Is there a gap in a qubit chain with the moves 0100 ↔ 1000, 0110 ↔ 1010 and 1011 ↔ 1101?

Each site of an infinite chain has the states |0⟩, |1⟩, and H = Σhᵢ, where hᵢ acts on 4 consecutive sites as 2P₁ + P₂ + P₃ + P₄, with orthogonal projectors on
P₁: |0100⟩ + 2|1000⟩
P₂: 3|0110⟩ − |1010⟩
P₃: 2|1011⟩ − 3|1101⟩
P₄: the span of |0011⟩, |1110⟩
Bound Δ, the infimum of the positive spectrum over all finite defects and domain walls between zero-energy states.

All bounds are rounded outwards (lower ones down, upper ones up). The percentage width comes from the printed bounds, as does the percentage after “at least”, which is rounded down.

The moves conserve the count N(1). Up to period 3, the repeating patterns on which no term acts are 0 and 1.

Upper bounds. H maps a finite defect in such patterns only to other shapes and positions of it, and any positive level among these is at least Δ (z is the Bloch phase per step, tried at ±1). A search of hundreds of defects for low levels gave these examples:
- …111 0 111… only hops, in steps of 1. On it 13H = 26 − 6z − 6z⁻¹. At z = 1 this is 14/13.
- …000 111… cannot move. On it H = 1.
- …000 1 000… only hops, in steps of 1. On it 5H = 10 + 4z + 4z⁻¹. At z = −1 this is 2/5.
- …000 100000110 111… reaches more than 1000 shapes. Keeping 3, 10, 40, 200, 1000 of them, always adding the narrowest neighbour (widths up to 9, 9, 9, 10, 12), and minimizing ⟨H²⟩/⟨H⟩, which ignores zero modes, gives Δ ≤ 3.99, 0.609, 0.183, 0.182, 0.181.

On 5 sites, h₁+h₂ splits the strings on which it acts into connected classes. Those with the lowest nonzero levels are:
00110 01010: [[19,−3], [−3,1]]/10, characteristic polynomial 10x² − 20x + 1, eigenvalues (10 − 3√10)/10, (10 + 3√10)/10
01011 01101 10101: [[40,−60,0], [−60,207,−39], [0,−39,13]]/130, characteristic polynomial x(130x² − 260x + 49), eigenvalues 0, 0.211, 1.79
01100 10100 11000: [[9,−3,0], [−3,5,8], [0,8,16]]/10, characteristic polynomial x(25x² − 75x + 49), eigenvalues 0, (15 − √29)/10, (15 + √29)/10
10110 11010: [[157,−99], [−99,103]]/130, characteristic polynomial 130x² − 260x + 49, eigenvalues 0.211, 1.79
10111 11011 11101: [[4,−6,0], [−6,13,−6], [0,−6,22]]/13, characteristic polynomial (x − 1)(169x² − 338x + 16), eigenvalues (13 − 3√17)/13, 1, (13 + 3√17)/13

On 7 sites, h₁+h₂+h₃+h₄ has these lowest classes:
0000110 0001010: [[19,−3], [−3,1]]/10, characteristic polynomial 10x² − 20x + 1, eigenvalues (10 − 3√10)/10, (10 + 3√10)/10
0001011 0001101 0010101: [[40,−60,0], [−60,337,−39], [0,−39,13]]/130, characteristic polynomial 65x³ − 195x² + 51x − 2, eigenvalues 0.0478, 0.237, 2.72
the 10 strings connected to 0001100: eigenvalues 0.0350, 0.249, 0.679, 1.41, …
0010110 0011010 0100110 0101010 1000110 1001010: [[157,−99,0,0,0,0], [−99,350,0,−39,0,0], [0,0,299,−39,104,0], [0,−39,−39,26,0,0], [0,0,104,0,455,−39], [0,0,0,0,−39,13]]/130, eigenvalues 0.0690, 0.114, 0.903, 1.95, …
the 9 strings connected to 0010111: eigenvalues 0.0643, 0.176, 0.237, 0.278, …
0011001 0101001 0110001 1001001 1010001 1100001: [[19,−3,0,0,0,0], [−3,5,8,0,0,0], [0,8,25,0,−3,0], [0,0,0,4,8,0], [0,0,−3,8,21,8], [0,0,0,0,8,16]]/10, eigenvalues 0.00305, 0.179, 1.21, 1.93, …
the 9 strings connected to 0101100: eigenvalues 0.0739, 0.236, 0.723, 1.86, …
1011111 1101111 1110111 1111011 1111101: [[4,−6,0,0,0], [−6,13,−6,0,0], [0,−6,26,−6,0], [0,0,−6,26,−6], [0,0,0,−6,22]]/13, eigenvalues 0.0517, 1, 1.33, 1.98, …

Lower bounds. Let εₘ be the least nonzero level of m consecutive terms with open ends. Terms more than 3 apart commute, so their products are ≥ 0, and ‖h‖ ≤ 2. Squaring the block and adding its translates, as Knabe did, then gives Δ ≥ (mεₘ − 3² × 2)/(m − 3), which no length below makes positive. More flexibly, a semidefinite program makes Σᵢⱼhᵢhⱼ/(m − |i − j|) − γΣhᵢ/m + Y⊗1 − 1⊗Y ≥ 0 on the block, where Y acts on the excited states of m − 1 terms, within each class of strings that they connect. Over all translates Y cancels and only distant products are missing, so H² ≥ γH and Δ ≥ γ.
m | largest matrix | εₘ ≥ | in the class of | unknowns in Y | γ | seconds
4 | 10 | 0.00305 | 0011001 | 110 | fails (≈ −0.30) | 0.1
5 | 19 | 0.00305 | 00110010 | 376 | fails (≈ −0.17) | 0.2
6 | 34 | 0.00305 | 001100101 | 1299 | 0.0472 | 1
7 | 66 | 0.0349 | 0001100101 | 4608 | 0.145 | 21
8 | 121 | 0.0414 | 00000001100 | – | not run | 0.2
9 | 237 | 0.0414 | 000000001100 | – | not run | 0.5

What mattered at m = 6. Each version of that inequality is limited by a worst block state (uncertified), whose products at distance 0, 1, … add up to about the best γ, in units of its energy. With Y = 0 it has 50, 2, 5, 43, ≈0, ≈0% of its energy on successive terms, whereas Y forces equal shares.
version | % of its energy in the leading parts of h | products by distance | γ
Y = 0 | P₁: 48, P₃: 42, P₄: 8, P₂: 2 | 1.475, −0.055, −0.255, −2.163, ≈0, ≈0 | none
no products beyond distance 3 | P₁: 41, P₂: 38, P₄: 17, P₃: 4 | 1.404, −0.200, −0.446, −0.869 | none
full | P₁: 56, P₂: 27, P₄: 17, the rest: <1 | 1.5604, −0.1053, −0.6239, −0.8251, 0.0209, 0.0202 | 0.0472

So 0.145 ≤ Δ ≤ 0.181, a width of 20% of the upper bound. The level ε₉ ≤ 0.0415, with ≈0, ≈0, <1, 1, 13, 27, 10, 39, 10% of its energy on successive terms, lies at least 71% below Δ: the ends put it inside the bulk gap.